Inner projections for two electrons on a sphere around a magnetic monopole

Two electrons on a sphere that is pierced evenly by two flux quanta have H = ½(π₁² + π₂²) + V, with V = 10/r along the chord r, for unit radius. For a radius of 10 bohr the energy is E/100 hartree. The π are kinetic momenta, every Landau level is kept, and there is no Zeeman term. E is the lowest level with total angular momentum 0, whose states are spatially symmetric.

Bounds are rounded outwards (lower ones down, upper ones up). Gaps come from the printed numbers.

Write the state as f(r) times the free state in the lowest Landau level. On f, H = 1 + K + V, and means ⟨…⟩ have the weight r⁵ on [0, 2]. Here Krᵏ = ¼k(k + 6) rᵏ − k(k + 4) rᵏ⁻², so Kr = −5/r + (7/4)r and Kr² = −12 + 4r². Its levels are 0, 4, 10, 18, … ⟨Krᵏ⟩ = 0 and ⟨r⟩ = 12/7 give ⟨r⁻¹⟩ = 3/5, ⟨r²⟩ = 3, ⟨r³⟩ = 16/3, ⟨r⁴⟩ = 48/5 and ⟨r⁵⟩ = 192/11.

Schwarz's inequality gives V ≥ |g⟩⟨g|/⟨g²/V⟩ for any g. Choosing g = (K − ε)f makes this weaker repulsion solvable: it lifts as many of K's levels above ε as the quadratic form G = ⟨fg⟩ + ⟨g²/V⟩ has negative directions. Try f = 1 + 2r, with Kf = −10/r + (7/2)r and 1/V = r/10:
⟨f²⟩ = ⟨1 + 4r + 4r²⟩ = 1 + 48/7 + 12 = 139/7
⟨f Kf⟩ = ⟨−10/r − 20 + (7/2)r + 7r²⟩ = −6 − 20 + 6 + 21 = 1
⟨rf²⟩ = ⟨r + 4r² + 4r³⟩ = 12/7 + 12 + 64/3 = 736/21
⟨rf Kf⟩ = ⟨−10 − 20r + (7/2)r² + 7r³⟩ = −10 − 240/7 + 21/2 + 112/3 = 149/42
⟨r(Kf)²⟩ = ⟨100/r − 70r + (49/4)r³⟩ = 60 − 120 + 196/3 = 16/3.
So G ≈ 1.5333 − 20.567ε + 3.5048ε², negative from 0.076 to 5.793. K's next level is 4, so this proves only E − 1 ≥ 4. This f has the exact cusp, so (K + V)f = 20 + (7/2)r, with mean 5.82014 and variance 0.207. Temple's bound would need a mean below the free level 4.

At ε = 5.784, two levels must be lifted:
f = 1 + 0.36r − 0.52r²
g = −1.8/r + 0.456 − 1.45224r + 0.92768r²
⟨fg⟩ ≈ −0.1946
⟨g²/V⟩ ≈ 0.05439;
f = 1 + 0.91r + 1.4r²
g = −4.55/r − 22.584 − 3.67094r − 2.4976r²
⟨fg⟩ ≈ ⟨−4.55/r − 26.7245 − 30.59238r − 37.45576r² − 7.412132r³ − 3.49664r⁴⟩ ≈ −267.3650
⟨g²/V⟩ ≈ ⟨2.07025/r + 20.55144 + 54.34426r + 18.85372r² + 12.62874r³ + 1.833708r⁴ + 0.6238006r⁵⟩ ≈ 267.3614.
G ≈ [[−0.14021, −0.000310], [−0.000310, −0.0036]] is negative definite, so E − 1 ≥ 5.784. Bazley's projection on 1, 2, 4, 8 and 16 of K's eigenfunctions gives 4.000, 5.78397, 5.784059, 5.7840831 and 5.784084716.

Building f from the first n of 1, r, r², …, with Rayleigh–Ritz in the same, encloses E − 1. Gaps are relative to V's shift of this level, about 5.78.
n | lower | upper | gap | time
2 | 5.7814 | 5.7882 | 0.12% | 9 ms
3 | 5.784075 | 5.784092 | 0.00029% | 10 ms
4 | 5.7840847812 | 5.7840847872 | 1.0×10⁻⁷% | 10 ms
So 6.7840847812 ≤ E ≤ 6.7840847872.